Sharing out the kinetic energy in H₇⁶⁺ as a piece of the square lattice

Nuclei 1–7, each of charge 1, are fixed in the xy plane at (0,0), (1,0), (2,0), (2,1), (2,2), (3,2) and (4,2), in units of 0.8. An electron in ℝ³, at distances r₁, …, r₇ from them, has H = −½Δ − 1/r₁ − … − 1/r₇ in atomic units. How well do fragments of fewer than 7 nuclei bound its ground energy E from below?

Bounds are rounded outwards (lower ones down, upper ones up). Gaps, and the percentages of them closed, come from the printed bounds.

The point group C₂h makes the sites within {1,7}, {2,6} and {3,5} equivalent. The distances are
site | to 1 | to 2 | to 3 | to 4 | to 5 | to 6 | to 7
1 | 0 | 0.8 | 1.6 | 1.79 | 2.26 | 2.88 | 3.58
2 | 0.8 | 0 | 0.8 | 1.13 | 1.79 | 2.26 | 2.88
3 | 1.6 | 0.8 | 0 | 0.8 | 1.6 | 1.79 | 2.26
4 | 1.79 | 1.13 | 0.8 | 0 | 0.8 | 1.13 | 1.79

If H is an average of Hamiltonians with charges on fewer sites, E is at least the average of their ground energies, since H's ground state is a trial state for each of these fragments. If each fragment's weight is shared among its images under C₂h, it's enough to match the total charges 2 on {1,7}, 2 on {2,6}, 2 on {3,5} and 1 on {4}. Single atoms do best with charge 7 each and the weights 2/7, 2/7, 2/7 and 1/7, which gives E ≥ −24.5. For more sites, a search with linear programs picks weights, and charges in steps of 0.5. Beyond pairs it skips some sets of sites, favouring the most spread out. Pairs are certified in spheroidal coordinates, larger fragments by Birman–Schwinger.

With nearest-neighbour pairs:
−½Δ − 4/r₁ − 3/r₂ (sites 0.8 apart) ≥ −12.09, weight 1/2
−½Δ − 3/r₂ − 4/r₃ (sites 0.8 apart) ≥ −12.09, weight 1/6
−½Δ − 4/r₃ − 3/r₄ (sites 0.8 apart) ≥ −12.09, weight 1/3
The charges add up: (1/2)(4) = 2 on {1,7}; (1/2)(3) + (1/6)(3) = 2 on {2,6}; (1/6)(4) + (1/3)(4) = 2 on {3,5}; (1/3)(3) = 1 on {4}. So E ≥ −(1/2)(12.09) − (1/6)(12.09) − (1/3)(12.09) ≥ −12.09.

With all pairs:
−½Δ − 3.5/r₁ − 3.5/r₄ (sites 1.79 apart) ≥ −8.21, weight 2/7
−½Δ − 3.5/r₁ − 3.5/r₅ (sites 2.26 apart) ≥ −7.71, weight 2/7
−½Δ − 3.5/r₂ − 3.5/r₆ (sites 2.26 apart) ≥ −7.71, weight 2/7
−½Δ − 3.5/r₃ − 3.5/r₅ (sites 1.6 apart) ≥ −8.51, weight 1/7
The charges add up: (2/7)(3.5) + (2/7)(3.5) = 2 on {1,7}; (2/7)(7) = 2 on {2,6}; (2/7)(3.5) + (1/7)(7) = 2 on {3,5}; (2/7)(3.5) = 1 on {4}. So E ≥ −(2/7)(8.21) − (2/7)(7.71) − (2/7)(7.71) − (1/7)(8.51) ≥ −7.97.

With triples:
−½Δ − 2.5/r₁ − 2/r₃ − 2.5/r₅ (sites 1.6, 2.26, 1.6 apart) ≥ −5.83, weight 1/25
−½Δ − 2.5/r₁ − 2.5/r₃ − 2.5/r₅ ≥ −6.53, weight 3/10
−½Δ − 2.5/r₁ − 2/r₃ − 2.5/r₆ (sites 1.6, 2.88, 1.79 apart) ≥ −5.49, weight 4/25
−½Δ − 2.5/r₁ − 2/r₄ − 2/r₆ (sites 1.79, 2.88, 1.13 apart) ≥ −5.39, weight 3/10
−½Δ − 2.5/r₂ − 2/r₄ − 2.5/r₆ (sites 1.13, 2.26, 1.13 apart) ≥ −6.76, weight 1/5
The charges add up: (1/25)(2.5) + (3/10)(2.5) + (4/25)(2.5) + (3/10)(2.5) = 2 on {1,7}; (4/25)(2.5) + (3/10)(2) + (1/5)(5) = 2 on {2,6}; (1/25)(4.5) + (3/10)(5) + (4/25)(2) = 2 on {3,5}; (3/10)(2) + (1/5)(2) = 1 on {4}. So E ≥ −(1/25)(5.83) − (3/10)(6.53) − (4/25)(5.49) − (3/10)(5.39) − (1/5)(6.76) ≥ −6.04.

With quadruples:
−½Δ − 2/r₁ − 1.5/r₃ − 1/r₄ − 2/r₆ (sites 1.6, 1.79, 2.88, 0.8, 1.79, 1.13 apart) ≥ −5.05, weight 2/5
−½Δ − 2/r₁ − 1.5/r₃ − 1.5/r₄ − 2/r₆ ≥ −5.84, weight 2/5
−½Δ − 2/r₁ − 2/r₃ − 2/r₅ − 2/r₇ (sites 1.6, 2.26, 3.58, 1.6, 2.26, 1.6 apart) ≥ −5.79, weight 1/10
−½Δ − 2/r₂ − 2/r₃ − 2/r₅ − 2/r₆ (sites 0.8, 1.79, 2.26, 1.6, 1.79, 0.8 apart) ≥ −7.38, weight 1/10
The charges add up: (2/5)(2) + (2/5)(2) + (1/10)(4) = 2 on {1,7}; (2/5)(2) + (2/5)(2) + (1/10)(4) = 2 on {2,6}; (2/5)(1.5) + (2/5)(1.5) + (1/10)(4) + (1/10)(4) = 2 on {3,5}; (2/5)(1) + (2/5)(1.5) = 1 on {4}. So E ≥ −(2/5)(5.05) − (2/5)(5.84) − (1/10)(5.79) − (1/10)(7.38) ≥ −5.68.

All 7 nuclei together, with 12 Sturmian shells each, give −5.4403 ≤ E ≤ −5.4348 in 3.0 s. Gaps are measured from −5.4348.
fragments | site sets tried | lower | gap/(−E) | previous gap closed | added time
atoms | 4 | −24.5 | 351% | – | –
nearest-neighbour pairs | 3 | −12.09 | 122% | 65% | 0.2 s
all pairs | 12 | −7.97 | 47% | 62% | 0.5 s
triples | 11 | −6.04 | 11% | 76% | 12 s
quadruples | 10 | −5.68 | 4.5% | 59% | 25 s

By weight, the chosen pairs are 2.03 apart, against 1.67 over all 21 pairs. Searching again without one pair and its equivalents takes −7.97 to −8.31 for {1,4}, −8.01 for {2,6}, −8.00 for {3,5} and −7.98 for {1,5}. The pair bound lets each fragment choose its own state, with these uncertified moments:
state | ⟨−½Δ⟩ | ⟨1/r⟩ at 1,7 | ⟨1/r⟩ at 2,6 | ⟨1/r⟩ at 3,5 | ⟨1/r⟩ at 4
{1,4}, charges 3.5, 3.5 | 5.68 | 1.98 | – | – | 1.98
{1,5}, charges 3.5, 3.5 | 5.95 | 1.95 | – | 1.95 | –
{2,6}, charges 3.5, 3.5 | 5.95 | – | 1.95 | – | –
{3,5}, charges 3.5, 3.5 | 5.53 | – | – | 2.01 | –
all 7 | 1.5 | 0.598 | 0.960 | 1.15 | 1.53
On average they pay 5.81 of kinetic energy for 13.8 of attraction, where the real state pays 1.5 for 6.9.

The nuclei repel by at least 15.67, so the −12.09 from nearest-neighbour pairs, unlike the atoms' bound, puts this geometry above −0.5, the energy of hydrogen and 6 distant bare nuclei.